A sum of squares for a compass model in a field on a tetrahedron

Each site has a spin ½ with Pauli matrices X, Y, Z, and a string is a product of these. Enclose the lowest eigenvalue E₀ of
  (a) H = −4Y₁Y₂ − 4Z₁Z₃ − 4X₁X₄ − 4X₂X₃ − 4Z₂Z₄ − 4Y₃Y₄ − X₁ − X₂ − X₃ − X₄ − 2Z₁ − 2Z₂ − 2Z₃ − 2Z₄
  (b) H = −2X₁X₂ − 2Y₁Y₃ − 2Z₁Z₄ − 2Z₂Z₃ − 2Y₂Y₄ − 2X₃X₄ − X₁ − X₂ − X₃ − X₄

Bounds are rounded outwards (lower ones down, upper ones up). Percentages come from the rounded numbers as printed.

(a) Giving each term its own lowest eigenvalue, E₀ ≥ −36. The aim is to write the energy as a constant plus squares A†A, whose means cannot be negative. H is unchanged by the site permutations (1 2)(3 4) and (1 3)(2 4). Average the ground state over the group that these generate, and write ≃ between operators that then have equal means. Then H ≃ −8Y₁Y₂ − 8Z₁Z₃ − 8X₁X₄ − 4X₁ − 8Z₁. In A†A, two strings with real coefficients leave a cross term only if they commute, and a relative factor i reverses that. Take
  A₁ = 12 − 4X₁X₄ − 4Z₂Z₄ − 4Y₃Y₄ − 3X₄ − 6Z₄
    A₁² = 237 − 96X₁X₄ − 96Z₂Z₄ − 96Y₃Y₄ − 72X₄ − 144Z₄ + 24X₁ + 48Z₂ ≃ 237 − 96X₁X₄ − 96Z₁Z₃ − 96Y₁Y₂ − 48X₁ − 96Z₁
Let W = A₁², and compare it with the energy term by term:
operator | coefficient in W | in 12H
Y₁Y₂ | −96 | −96
Z₁Z₃ | −96 | −96
X₁X₄ | −96 | −96
X₁ | −48 | −48
Z₁ | −96 | −96
1 | 237 | 0
So 12H ≃ W − 237. As ⟨W⟩ ≥ 0, E₀ ≥ −79/4 = −19.75.

For an upper bound, start from the state with Z₁ = Z₂ = Z₃ = Z₄ = 1. With c = cos θ and s = sin θ, U = exp(iθG/2) has U†PU = cP + i·sPG if P anticommutes with G. Apply U in turn for
  G = X₁Y₂, c₁ = 24/25, s₁ = 7/25
  G = X₃Y₄, c₂ = 24/25, s₂ = 7/25
  G = X₁Y₄, c₃ = 24/25, s₃ = −7/25
  G = X₂Y₃, c₄ = 24/25, s₄ = −7/25
Only products of the fixed strings have nonzero means in the starting state, so ⟨Y₁Y₂⟩ = s₁c₃c₄ + s₂s₃s₄ = 7/25, ⟨Z₁Z₃⟩ = ⟨Z₂Z₄⟩ = c₁c₂c₃c₄ = 331776/390625, ⟨X₁X₄⟩ = −c₂s₃ = 168/625, ⟨X₂X₃⟩ = −c₂s₄ = 168/625, ⟨Y₃Y₄⟩ = s₂ = 7/25, ⟨X₁⟩ = ⟨X₂⟩ = ⟨X₃⟩ = ⟨X₄⟩ = 0, ⟨Z₁⟩ = c₁c₃ = 576/625, ⟨Z₂⟩ = c₁c₄ = 576/625, ⟨Z₃⟩ = c₂c₄ = 576/625, ⟨Z₄⟩ = c₂c₃ = 576/625. This gives ⟨H⟩ = −4·(7/25) − 4·(331776/390625) − 4·(168/625) − 4·(168/625) − 4·(331776/390625) − 4·(7/25) − 2·(576/625) − 2·(576/625) − 2·(576/625) − 2·(576/625) ≤ −18.5579.

Hence −19.75 ≤ E₀ ≤ −18.5579, a gap of 6.4% of the trial energy's depth below the spectrum's mean (at 0). Numerically (uncertified) E₀ ≈ −19.3132, so the upper bound has 63% of the slack.

(b) Term by term, E₀ ≥ −16. Average as before. Then H ≃ −4X₁X₂ − 4Y₁Y₃ − 4Z₁Z₄ − 4X₁. Take
  A₁ = 6 − 2Z₁Z₄ − 2Y₂Y₄ − 2X₃X₄ − 3X₄
    A₁² = 57 − 24Z₁Z₄ − 24Y₂Y₄ − 24X₃X₄ − 36X₄ + 12X₃ ≃ 57 − 24Z₁Z₄ − 24Y₁Y₃ − 24X₁X₂ − 24X₁
Let W = A₁²:
operator | in W | in 6H
X₁X₂ | −24 | −24
Y₁Y₃ | −24 | −24
Z₁Z₄ | −24 | −24
X₁ | −24 | −24
1 | 57 | 0
So 6H ≃ W − 57. Thus E₀ ≥ −19/2 = −9.5.

For an upper bound, start from the state with X₁ = X₂ = X₃ = X₄ = 1. Apply U in turn for
  G = Z₂Y₄, c₁ = 24/25, s₁ = −7/25
  G = Z₁Y₃, c₂ = 24/25, s₂ = −7/25
  G = Y₁Z₄, c₃ = 24/25, s₃ = 7/25
  G = Z₂Y₃, c₄ = 24/25, s₄ = 7/25
Then ⟨X₁X₂⟩ = ⟨X₃X₄⟩ = c₁c₂c₃c₄ = 331776/390625, ⟨Y₁Y₃⟩ = −s₂ = 7/25, ⟨Z₁Z₄⟩ = c₂s₃ = 168/625, ⟨Z₂Z₃⟩ = c₂s₄ = 168/625, ⟨Y₂Y₄⟩ = −s₁c₃c₄ − s₂s₃s₄ = 7/25, ⟨X₁⟩ = c₂c₃ = 576/625, ⟨X₂⟩ = c₁c₄ = 576/625, ⟨X₃⟩ = c₂c₄ = 576/625, ⟨X₄⟩ = c₁c₃ = 576/625. This gives ⟨H⟩ = −2·(331776/390625) − 2·(7/25) − 2·(168/625) − 2·(168/625) − 2·(7/25) − 2·(331776/390625) − 576/625 − 576/625 − 576/625 − 576/625 ≤ −9.2789.

Hence −9.5 ≤ E₀ ≤ −9.2789, a gap of 2.4% of the trial energy's depth below the spectrum's mean (at 0). Numerically E₀ ≈ −9.3717, so the lower bound has 58% of the slack.